Boundary terms in a cluster bound for the Hubbard model on a chain with hexagons and four sites per cell at n = 1

Spin-½ electrons move on an infinite one-dimensional lattice with sites A, B, C and D in each cell. Each cell's bonds, with the far end's cell offset in brackets, are of four types:
  α: A–B
  β: B–C
  γ: C–D
  δ: A–C(1), C–A(1)
Coordination numbers are 3 for A, 2 for B, 4 for C, and 1 for D.

  H = −Σ_bonds t T_ij + Σ_sites (U/2) q_i²,

with T_ij = Σ_σ (c†_iσ c_jσ + h.c.) and q_i = n_i − 1. Here t = 1 and U = 1. There is n = 1 electron per site, and e is the ground-state energy per site.

Take the cluster C0 D0 A1 B1 C1 C2, with sites numbered 1 to 6 in that order. Sites are named by position, so B1 is site B of cell 1. Which equalities between the means of equivalent operators raise its lower bound on e most, starting from equal weights?

Bounds are rounded outwards (lower ones down, upper ones up). Gaps and percentages come from the printed numbers.

Averaging a ground state over the lattice's symmetries keeps its energy and gives equivalent terms equal means. So if a cluster operator h has the same total coefficient, for each type of term, as one cell of H, then 4e = ⟨h⟩, which is at least the lowest level λ of h over all sectors of particle number and Sᶻ. Particle–hole symmetry makes a chemical potential unnecessary. A cluster's means refer to the lowest state of h, or to a mixture if there are several. The cluster has the bonds α 34, β 45, γ 12, δ 13 36. Equal weights give
  h = −(T_12 + T_13 + T_34 + T_36 + T_45) + 0.5(q_2² + q_3² + q_4²) + (1/6)(q_1² + q_5² + q_6²),
and e ≥ −1.4912. The largest sector has 400 states. Some of the means that should agree are (uncertified)
  T_13 0.815, T_36 1.624.

Upper bounds come from trial states. Uncorrelated sites, filled at random so as to minimize just the on-site terms, have energy 0. A Hartree–Fock state in a doubled cell (local spins up to 0.16, hardly any net spin) gives e ≤ −1.0867. Matrix-product states of bond dimension 16, 40 and 100 give e ≤ −1.0599, −1.0931 and −1.1052. A gap is the distance from a lower bound to −1.1052, relative to the energy 1.1052 gained over the uncorrelated sites.

If operators F and G are equivalent in the lattice, a multiple of F − G may be added to h, and the best one forces ⟨F⟩ = ⟨G⟩. We write X_ij = Σ_σ (c†_iσ c_jσ + h.c.)(n_i,−σ − ½) and Y_ij = Σ_σ (c†_iσ c_jσ + h.c.)(n_i,−σ − n_j,−σ)². For the five types of operator whose means disagree most, among simple ones on up to three orbitals, imposing just the most violated relation gives
  Y_36 − Y_13, with mean 0.877: e ≥ −1.4447;
  T_36 − T_13, with mean 0.809: e ≥ −1.4428;
  T_15 − T_56, with mean 0.615: e ≥ −1.4723;
  Y_15 − Y_56, with mean 0.375: e ≥ −1.4762;
  q_1² T_36 − q_6² T_13, with mean 0.348: e ≥ −1.4722.
Each step below makes such trials and keeps the best, reoptimizing all coefficients. An arrow is a translation, and ~ another symmetry.
step | F | G | their sites | ⟨F⟩, ⟨G⟩ before | both after | lower bound | its rise as a share of the starting gap
1 | T_36 | T_13 | A1 C2 ~ C0 A1 | 1.624, 0.815 | 1.263 | −1.4428 | 13%
2 | q_6² T_15 | q_1² T_56 | C2 C0 C1 ~ C0 C1 C2 | −0.099, −0.365 | −0.221 | −1.4305 | 3.2%
3 | q_1² T_36 | q_6² T_13 | C0 A1 C2 ~ C2 C0 A1 | 0.573, 0.471 | 0.560 | −1.4294 | 0.3%
4 | T_15 | T_56 | C0 C1 → C1 C2 | −0.484, −0.601 | −0.531 | −1.4271 | 0.6%
5 | q_1² | q_5² | C0 → C1 | 0.449, 0.430 | 0.443 | −1.4269 | 0.1%
6 | X_16 | X_61 | C0 C2 ~ C2 C0 | 0.035, 0.024 | 0.031 | −1.4268 | 0.03%

Steps 2, 3, 4 and 6 bring in operators that h did not contain. Rounded to three decimals, the final certificate adds to h
  0.386(T_36 − T_13) + 0.076(q_6² T_15 − q_1² T_56) + 0.189(q_1² T_36 − q_6² T_13) + 0.157(T_15 − T_56) + 0.084(q_1² − q_5²) + 0.048(X_16 − X_61).
With 0, 1, 2, … electrons the lowest levels are about 2.00, −0.52, −2.83, −4.19, −5.37, −5.63, −5.707, −5.63, −5.37, −4.19, −2.83, −0.52, 2.00. The proved minimum gives e ≥ −5.7071/4 ≥ −1.4268.

Optimizing the weights of H's terms imposes 3 relations and gives −1.4394. Whole families, with S_i the spin at i, P_ij = c†_i↑ c†_i↓ c_j↓ c_j↑ + h.c., S_ij = ½ c†_i σ c_j + h.c. (σ being the Pauli matrices) and R_kij = c†_k↑ c†_k↓ (c_i↓ c_j↑ + c_j↓ c_i↑) + h.c., add to that:
family | more relations | lower bound | share of that gap closed
+ T_ij | 1 | −1.4271 | 3.7%
+ q_k² T_ij | 8 | −1.4276 | 3.5%
+ R_kij | 4 | −1.4289 | 3.1%
+ q_k² S_i·S_j | 12 | −1.4294 | 3.0%
+ Y_ij | 2 | −1.4294 | 3.0%
+ q_k T_ij | 4 | −1.4298 | 2.9%
+ S_k·S_ij | 4 | −1.4302 | 2.8%
+ P_ij | 3 | −1.4311 | 2.5%
+ q_i q_j | 3 | −1.4316 | 2.3%
+ S_i·S_j | 3 | −1.4328 | 2.0%
+ X_ij | 3 | −1.4389 | 0.1%
+ q_i² q_j² | 3 | −1.4391 | 0.1%
+ the families on up to two orbitals together | 18 | −1.4268 | 3.8%
+ the families on up to three orbitals together | 50 | −1.4268 | 3.8%
The first eight families' largest mismatches at the optimized weights are T_15 −0.329 against T_56 −0.844; q_6² T_15 −0.130 against q_1² T_56 −0.371; R_514 −0.133 against R_546 −0.355; q_6² S_1·S_5 −0.002 against q_1² S_5·S_6 −0.031; Y_15 −0.169 against Y_56 −0.504; q_5 T_46 0.355 against q_5 T_14 0.133; S_5·S_46 0.295 against S_5·S_14 0.120; P_56 0.085 against P_15 0.011.
The last row took 0.3 s from a warm start, and the six chosen relations reach 100% of its gain over their starting point.

The gap 0.3216 of the best bound splits among the terms of H by the difference of their uncertified means:
term | coefficient per site | mean in the bound | in the best trial state | part of the gap
T_ij on α bonds | −0.25 | 0.7553 | 1.5287 | −0.193
T_ij on β bonds | −0.25 | 1.8354 | 0.8886 | 0.237
T_ij on δ bonds | −0.5 | 1.3013 | 0.7288 | 0.286
Five smaller terms, not listed, make up −0.008.

Result: −1.4268 ≤ e ≤ −1.1052, a gap of 29%. The lower bound comes from step 6, as worked above. The best mean-field energy found, −1.0867, is too high by 0.0185 to 0.3401.